Consistent marginals for the spin-(½, 1) XYZ chain with a field along x

Each cell n ∈ ℤ has spins aₙ and bₙ of lengths ½ and 1 (ħ = 1), and

H = Σₙ [aˣₙbˣₙ + bˣₙaˣₙ₊₁ + 0.25 (aʸₙbʸₙ + bʸₙaʸₙ₊₁) − 0.5 (aᶻₙbᶻₙ + bᶻₙaᶻₙ₊₁) − 1.5 (aˣₙ + bˣₙ)].

Bound the ground-state energy per cell, e, by requiring a cluster's density matrix to look translation invariant.

Gaps and percentages come from the printed, rounded numbers.

On the consecutive sites a₁, b₁, a₂, b₂ (written a₁…b₂), sharing each term equally among its copies gives

K = (1/2) (aˣ₁bˣ₁ + aˣ₂bˣ₂) + bˣ₁aˣ₂ + (1/8) (aʸ₁bʸ₁ + aʸ₂bʸ₂) + (1/4) bʸ₁aʸ₂ − (1/4) (aᶻ₁bᶻ₁ + aᶻ₂bᶻ₂) − (1/2) bᶻ₁aᶻ₂ − (3/4) (aˣ₁ + aˣ₂ + bˣ₁ + bˣ₂),

whose translates add up to H. The lowest of the 36 levels of K is −2.0235. So e ≥ −2.0235 (bounds are verified and rounded outwards). Averaged over translations, the true state has the same reduced density matrix (marginal) on a₁b₁ and a₂b₂, and minimizing ⟨K⟩ under that condition raises the bound to −1.75957. To see what matters, each row below requires one more operator to have the same mean on all its copies in the cluster. Each was picked for its gain and simplicity, from up to 13 tried at that step.

operator | copies' means in the previous optimal density matrix | e ≥ | part of the full gain so far
aˣₙbˣₙ | 0.49, −0.48 | −1.7633 | 99%

The multipliers of these conditions add terms that cancel between translates. Rounded, they give the certificate

K′ = 0.8 aˣ₁bˣ₁ + 0.2 aˣ₂bˣ₂ + bˣ₁aˣ₂ + 0.125 aʸ₁bʸ₁ + 0.125 aʸ₂bʸ₂ + 0.25 bʸ₁aʸ₂ − 0.25 aᶻ₁bᶻ₁ − 0.25 aᶻ₂bᶻ₂ − 0.5 bᶻ₁aᶻ₂ − 0.75 aˣ₁ − 0.75 aˣ₂ − 0.75 bˣ₁ − 0.75 bˣ₂.

The lowest of the 36 levels of K′ is −1.7634. So e ≥ −1.7634. The last row's −1.7633 uses the multipliers before rounding, and the full −1.75957 uses all the conditions, in separate certificates.

On a₁…a₃, equal shares give −1.78465, and equal marginals on a₁b₁a₂ and a₂b₂a₃ give −1.75885.

operator | copies' means in the previous optimal density matrix | e ≥ | part of the full gain so far
aˣₙ | 0.48, −0.49, 0.48 | −1.75927 | 98%

Rounded, the multipliers of these conditions give

K″ = 0.5 aˣ₁bˣ₁ + 0.5 aˣ₂bˣ₂ + 0.5 bˣ₁aˣ₂ + 0.5 bˣ₂aˣ₃ + 0.125 aʸ₁bʸ₁ + 0.125 aʸ₂bʸ₂ + 0.125 bʸ₁aʸ₂ + 0.125 bʸ₂aʸ₃ − 0.25 aᶻ₁bᶻ₁ − 0.25 aᶻ₂bᶻ₂ − 0.25 bᶻ₁aᶻ₂ − 0.25 bᶻ₂aᶻ₃ − 0.45 aˣ₁ − 0.6 aˣ₂ − 0.45 aˣ₃ − 0.75 bˣ₁ − 0.75 bˣ₂.

The lowest of the 72 levels of K″ is −1.75928. So e ≥ −1.75928. The last row's −1.75927 uses the multipliers before rounding, and the full −1.75885 uses all the conditions, in separate certificates.

Matrix-product states of bond dimension χ give e ≤ −1.758696 (χ = 2) and −1.758703 (χ = 4 to 32). The best product state found has −1.750000, so the correlation energy is about 0.008703. The table's three lower bounds impose no condition, equal means for the terms of H, and equal marginals. The gap from the third to −1.758703 is given relative to the correlation energy.

best cluster tried of each length | states | no condition | terms of H | marginals | gap | time
a₁b₁a₂ | 12 | −1.7608 | −1.7608 | −1.7608 | 24% | 0.02 s
a₁…b₂ | 36 | −2.0235 | −1.75957 | −1.75957 | 10% | 0.03 s
a₁…a₃ | 72 | −1.78465 | −1.75885 | −1.75885 | 1.7% | 0.07 s
a₁…b₃ | 216 | −1.935 | −1.758780 | −1.758775 | 0.83% | 0.9 s

Hence −1.758775 ≤ e ≤ −1.758703. The lower bound comes from the marginals on a₁…b₃, by a separate certificate that is not printed.

uncertified mean | optimum on 4 spins | on 6 | trial state
aˣₙbˣₙ | −0.491 | −0.493 | −0.494
bˣₙaˣₙ₊₁ | −0.491 | −0.493 | −0.494
aʸₙbʸₙ | 0.035 | 0.034 | 0.033
bʸₙaʸₙ₊₁ | 0.035 | 0.034 | 0.033
aᶻₙbᶻₙ | 0.041 | 0.037 | 0.036
bᶻₙaᶻₙ₊₁ | 0.041 | 0.037 | 0.036
aˣₙ | −0.491 | −0.493 | −0.494
bˣₙ | 0.994 | 0.995 | 0.995

The optimum has entropy under 0.01 bits on a₁…b₂ but 0.08 on a₁b₁, a drop that no translation-invariant state can have. On a₁…b₃ the drop is 0.064 bits.

With coefficient g on O = aˣₙ + bˣₙ, equal marginals within a₁…a₃ and freshly optimized trial states with χ ≤ 16 give:

g | e ≥ | e ≤ | product state | gap | ⟨O⟩ at the optimum | in the trial state
−0.375 | −1.19605 | −1.19593 | −1.18750 | 1.4% | 0.500 | 0.500
−0.75 | −1.383486 | −1.383394 | −1.375000 | 1.1% | 0.500 | 0.500
−1.5 | −1.75885 | −1.758703 | −1.750000 | 1.7% | 0.502 | 0.501
−2.25 | −2.43074 | −2.43051 | −2.38088 | 0.46% | 1.455 | 1.456
−3 | −3.534948 | −3.534922 | −3.500000 | 0.074% | 1.483 | 1.483